Ground-state bootstrap of a double well coupled to two harmonic modes

On the whole of ℝ³, with ħ = 1, H = 0.5p_x² + 0.25p_y² + 0.5p_z² + V and
  V = 0.5(x² − 1)² + (y − x²)² + 2(z − y)².
Bound the ground energy E₀ on both sides.

Bounds, including derived ones, are rounded outwards (lower ones down, upper ones up). Widths and growth factors come from the printed numbers, and keep two significant digits.

Expanded, V = 1.5x⁴ − 2x²y − x² + 3y² − 4yz + 2z² + 0.5. The ground state is invariant under x → −x. The partial derivatives of V are
  V_x = 6x³ − 4xy − 2x
  V_y = −2x² + 6y − 4z
  V_z = −4y + 4z
Stationarity, ⟨[H, O]⟩ = 0, gives
  O = xp_x: ⟨p_x²⟩ = 6⟨x⁴⟩ − 4⟨x²y⟩ − 2⟨x²⟩
  O = yp_y: ⟨p_y²⟩ = −4⟨x²y⟩ + 12⟨y²⟩ − 8⟨yz⟩
  O = zp_z: ⟨p_z²⟩ = −4⟨yz⟩ + 4⟨z²⟩
  O = p_y: −2⟨x²⟩ + 6⟨y⟩ − 4⟨z⟩ = 0
  O = p_z: −4⟨y⟩ + 4⟨z⟩ = 0
So E₀ = ⟨ε⟩, with ε = 4.5x⁴ − 5x²y − 2x² + 6y² − 8yz + 4z² + 0.5.

Every state has ⟨O†O⟩ ≥ 0, and the ground state also has ⟨O†[H, O]⟩ ≥ 0, as O cannot lower its energy. For O = ∂_x + W, with a polynomial W, these are ⟨P⟩ ≥ 0 and ⟨N⟩ ≥ 0, where
  P = xV_x + W² − W_x, N = ½V_xx − 2WV_x + 0.5W_x² + 0.25W_y² + 0.5W_z², and likewise in the other variables, with their own ⟨p²⟩ from above as the first term of P.

From below:
  O = ∂_x + 0.5x: P₁ = 6x⁴ − 4x²y − 1.75x² − 0.5
  O = ∂_y + 3y − 1.2z − 1.8x²: P₂ = 3.24x⁴ − 14.8x²y + 4.32x²z + 21y² − 15.2yz + 1.44z² − 3
  O = ∂_z − 1.2y + 1.8z − 0.6x²: P₃ = 0.36x⁴ + 1.44x²y − 2.16x²z + 1.44y² − 8.32yz + 7.24z² − 1.8
  ε − 0.5P₁ − 0.25P₂ − 0.5P₃ = 0.51x⁴ − 0.02x²y − 1.125x² + 0.03y² − 0.04yz + 0.02z² + 2.4
This equals 1.74 + vᵀGv, where the positive pivots of G's Gaussian elimination show that it is a sum of squares:
  v = (z, y, x², 1), G = [0.02, −0.02, 0, 0; −0.02, 0.03, −0.01, 0; 0, −0.01, 0.51, −0.5625; 0, 0, −0.5625, 0.66], pivots ≈ 0.020, 0.010, 0.50, 0.027
Hence E₀ ≥ 1.74.

From above:
  O = ∂_x + 4.7x: N₄ = −56.4x⁴ + 37.6x²y + 27.8x² − 2y + 10.045
  O = ∂_y + 3.4y − 0.1z + 0.1x²: N₅ = 0.4x⁴ + 12.4x²y + 0.4x²z + 0.02x² − 40.8y² + 28.4yz − 0.8z² + 5.895
  O = ∂_z − 0.1y + 2z − 0.1x²: N₆ = −0.8x²y + 0.8x²z + 0.02x² − 0.8y² + 16.8yz − 16z² + 4.0025
  −ε − 0.082N₄ − 0.152N₅ − 0.27N₆ − 0.072V_y + 0.023V_z = 0.064x⁴ + 0.248x²y − 0.2768x²z − 0.14404x² + 0.4176y² − 0.8528yz + 0.4416z² − 0.36y + 0.38z − 3.300405
This equals −3.42 + vᵀGv:
  v = (z, y, x², 1), G = [0.4416, −0.4264, −0.1384, 0.19; −0.4264, 0.4176, 0.124, −0.18; −0.1384, 0.124, 0.064, −0.07202; 0.19, −0.18, −0.07202, 0.119595], pivots ≈ 0.44, 0.0059, 0.0048, 0.026
Hence E₀ ≤ 3.42.

Give weight 1 to x and weight 2 to y, z and each momentum. Both conditions, for all O up to a total weight, and stationarity, for products of two such O, form a semidefinite program in the moments. Its least and greatest ⟨H⟩ bound E₀, and its duals are checked exactly. The width between the bounds is relative to the zero-point energy, E₀ − min V ≈ 2.48.

constraints | free moments | lower | upper | width | seconds
⟨V⟩ with position moments only | 9 | 0 | none | — | 0.01
weight 2, without ⟨O†[H, O]⟩ ≥ 0 | 6 | 1.77 | none | — | 0.01
weight 2 (8 operators) | 6 | 1.77 | 3.06 | 0.52 | 0.03
weight 3 (14 operators) | 15 | 2.469 | 2.66 | 0.077 | 0.04
weight 4 (35 operators) | 31 | 2.48267 | 2.48315 | 1.9×10⁻⁴ | 0.3
weight 5 (56 operators) | 69 | 2.4827845 | 2.4827880 | 1.4×10⁻⁶ | 1
weight 6 (112 operators) | 107 | 2.48278676 | 2.48278677 | 4.0×10⁻⁹ | 12

Trial states give E₀ ≤ 2.74 (Hartree product) and E₀ ≤ 2.48278710 (24 oscillator states a variable). The bootstrap's upper bound passes the first at weight 3.

With constraints left out at weight 4, each bound's distance from the opposite end of the best interval, [2.48278676, 2.48278677], grows by the factor in brackets:

restriction | lower | upper
momenta appear in no product | 2.435 (×410) | 3.00 (×1400)
no product of two momenta | 2.4809 (×16) | 2.4864 (×9.9)
no O above weight 2 mixes variables | 2.449 (×290) | 2.61 (×350)
⟨O†[H, O]⟩ ≥ 0 only to weight 3, stationarity kept | 2.4793 (×30) | 2.66 (×490)
no O of weight 4 acts on y | 2.48227 (×4.4) | 2.503 (×56)

The same constraints bound other means. The further columns are uncertified.

mean of | certified at weight 4 | a loose optimum at weight 2, without ⟨O†[H, O]⟩ ≥ 0 | Hartree product state
y | [0.41660, 0.41705] | 1.10 | 0.38
z | [0.41660, 0.41705] | 1.10 | 0.38
x² | [0.41660, 0.41705] | 1.103 | 0.38
y² | [0.43525, 0.43567] | 1.44 | 0.29
z² | [0.58153, 0.58196] | 1.59 | 0.39
x²y² | [0.24372, 0.24428] | not fixed | 0.11
yz | [0.35730, 0.35772] | 1.37 | 0.14
x²z² | [0.29216, 0.29276] | not fixed | 0.15
x⁴ | [0.42005, 0.42062] | 1.216 | 0.35

The loose optimum has ⟨x⁴⟩/⟨x²⟩² = 1.00, as if |x| took a single value, while the true ratio is in [2.415, 2.424]. O = x + 0.77xy + 0.3xz − 0.21x³ has zero mean, ⟨O[H, O]⟩ ≤ 0.9317 and ⟨O²⟩ ≥ 0.9, so E₁ − E₀ ≤ 1.036 (diagonalization gives 0.672). The harmonic approximation min V + ½Σω, with min V ≈ 0 and ω ≈ 0.46, 2.43, 3.59, gives 3.24, which is provably too high.